Anderson's cluster bound for the quantum Blume–Capel model on the infinite pyrochlore lattice

Each site is bonded to its six nearest neighbours. For spins 1, H = Σ J SᵢᶻSⱼᶻ + Σ D (Sᵢᶻ)² − Σ h Sᵢˣ. Enclose the ground-state energy per site, e₀, for
  (a) J = −1; D = 1; h = 6
  (b) J = −1; D = 2; h = 9
  (c) J = −1; D = 6; h = 3

Bounds are rounded outwards (lower ones down, upper ones up). Percentages come from the rounded numbers as printed.

(a) The lattice contains a tetrahedron, with bonds 1–2, 1–3, 1–4, 2–3, 2–4, 3–4. Let K be the same model on this cluster, with J = −2; D = 1; h = 6. Its couplings total ΣJ = −12, ΣD = 4, Σh = 24, which is what H has for 4 sites, counting half of each bond at a site. The lattice's symmetries reach every site and every bond, so all copies of K add up to a multiple of H. Hence e₀ is at least K's lowest level divided by that number of sites.

To avoid roots, write each coefficient as ψ times √2 for every site with Sᶻ = 0. No off-diagonal element is positive, so by Perron–Frobenius some ground state is nonnegative and has every symmetry. Up to the site permutations (1 2 3 4) and (1 2), and flipping all spins, the amplitudes (with their weights) are ψ₁ on ↑↑↑↑ (2), ψ₂ on ↑↑↑0 (16), ψ₃ on ↑↑↑↓ (8), ψ₄ on ↑↑00 (48), ψ₅ on ↑↑0↓ (48), ψ₆ on ↑↑↓↓ (6), ψ₇ on ↑000 (64), ψ₈ on ↑00↓ (48), ψ₉ on 0000 (16). The weight w counts the configurations that share an amplitude, times 2 for each site with Sᶻ = 0. K is symmetric for the squared norm Σ wψ², and ⟨K⟩ = Σ wψ(Kψ)/Σ wψ². On the amplitudes, K acts as
  (Kψ)₁ = −8ψ₁ − 24ψ₂
  (Kψ)₂ = −3ψ₁ − 3ψ₂ − 3ψ₃ − 18ψ₄
  (Kψ)₃ = −6ψ₂ + 4ψ₃ − 18ψ₅
  (Kψ)₄ = −6ψ₂ − 6ψ₅ − 12ψ₇
  (Kψ)₅ = −3ψ₃ − 6ψ₄ + 5ψ₅ − 3ψ₆ − 12ψ₈
  (Kψ)₆ = −24ψ₅ + 8ψ₆
  (Kψ)₇ = −9ψ₄ + ψ₇ − 9ψ₈ − 6ψ₉
  (Kψ)₈ = −12ψ₅ − 12ψ₇ + 4ψ₈
  (Kψ)₉ = −24ψ₇
For any positive ψ, the lowest level is a weighted average of the entry-by-entry ratios Kψ/ψ, as the overlap of ψ with that nonnegative ground state shows. So the least ratio is a lower bound (Barta). ψ = (98, 60, 33, 44, 29, 23, 39, 31, 42) gives Kψ = (−2224, −1365, −750, −1002, −659, −512, −888, −692, −936), so e₀ ≥ (−501/22)/4 = −501/88 ≥ −5.6932.

For an upper bound, give every site the unnormalized amplitudes (4, 4√2, 3) on ↑, 0, ↓, with ⟨Sᶻ⟩ = 7/57, ⟨(Sᶻ)²⟩ = 25/57 and ⟨Sˣ⟩ = 56/57. With 3 bonds per site, e₀ ≤ −3·(7/57)·(7/57) + 25/57 − 6·(56/57) = −1986/361 ≤ −5.5013.

Hence −5.6932 ≤ e₀ ≤ −5.5013, a gap of 3.1% of the trial energy's depth below the spectrum's mean (at 2/3).

(b) The lattice contains a tetrahedron, with bonds 1–2, 1–3, 1–4, 2–3, 2–4, 3–4. Let K be the same model on this cluster, with J = −2; D = 2; h = 9. Its couplings total ΣJ = −12, ΣD = 8, Σh = 36, which is what H has for 4 sites.

Now
  (Kψ)₁ = −4ψ₁ − 36ψ₂
  (Kψ)₂ = −(9/2)ψ₁ − (9/2)ψ₃ − 27ψ₄
  (Kψ)₃ = −9ψ₂ + 8ψ₃ − 27ψ₅
  (Kψ)₄ = −9ψ₂ + 2ψ₄ − 9ψ₅ − 18ψ₇
  (Kψ)₅ = −(9/2)ψ₃ − 9ψ₄ + 8ψ₅ − (9/2)ψ₆ − 18ψ₈
  (Kψ)₆ = −36ψ₅ + 12ψ₆
  (Kψ)₇ = −(27/2)ψ₄ + 2ψ₇ − (27/2)ψ₈ − 9ψ₉
  (Kψ)₈ = −18ψ₅ − 18ψ₇ + 6ψ₈
  (Kψ)₉ = −36ψ₇
ψ = (99, 78, 51, 69, 50, 41, 68, 55, 75) gives Kψ = (−3204, −2538, −1644, −2238, −1625, −1308, −2213, −1794, −2448), so e₀ ≥ (−816/25)/4 = −8.16.

For an upper bound, give every site the unnormalized amplitudes (4, 4√2, 3) on ↑, 0, ↓, with ⟨Sᶻ⟩ = 7/57, ⟨(Sᶻ)²⟩ = 25/57 and ⟨Sˣ⟩ = 56/57. With 3 bonds per site, e₀ ≤ −3·(7/57)·(7/57) + 2·(25/57) − 9·(56/57) = −8675/1083 ≤ −8.0101.

Hence −8.16 ≤ e₀ ≤ −8.0101, a gap of 1.6% of the trial energy's depth below the spectrum's mean (at 4/3).

(c) The lattice contains a tetrahedron, with bonds 1–2, 1–3, 1–4, 2–3, 2–4, 3–4. Let K be the same model on this cluster, with J = −2; D = 6; h = 3. Its couplings total ΣJ = −12, ΣD = 24, Σh = 12, which is what H has for 4 sites.

Now
  (Kψ)₁ = 12ψ₁ − 12ψ₂
  (Kψ)₂ = −(3/2)ψ₁ + 12ψ₂ − (3/2)ψ₃ − 9ψ₄
  (Kψ)₃ = −3ψ₂ + 24ψ₃ − 9ψ₅
  (Kψ)₄ = −3ψ₂ + 10ψ₄ − 3ψ₅ − 6ψ₇
  (Kψ)₅ = −(3/2)ψ₃ − 3ψ₄ + 20ψ₅ − (3/2)ψ₆ − 6ψ₈
  (Kψ)₆ = −12ψ₅ + 28ψ₆
  (Kψ)₇ = −(9/2)ψ₄ + 6ψ₇ − (9/2)ψ₈ − 3ψ₉
  (Kψ)₈ = −6ψ₅ − 6ψ₇ + 14ψ₈
  (Kψ)₉ = −12ψ₇
ψ = (4, 5, 2, 8, 3, 2, 16, 6, 38) gives Kψ = (−12, −21, 6, −40, −6, 20, −81, −30, −192), so e₀ ≥ (−81/16)/4 = −81/64 ≥ −1.2657.

For an upper bound, give every site the unnormalized amplitudes (1, 2√2, 1) on ↑, 0, ↓, with ⟨Sᶻ⟩ = 0, ⟨(Sᶻ)²⟩ = 1/5 and ⟨Sˣ⟩ = 4/5. With 3 bonds per site, e₀ ≤ 6·(1/5) − 3·(4/5) = −6/5 = −1.2.

Hence −1.2657 ≤ e₀ ≤ −1.2, a gap of 1.3% of the trial energy's depth below the spectrum's mean (at 4).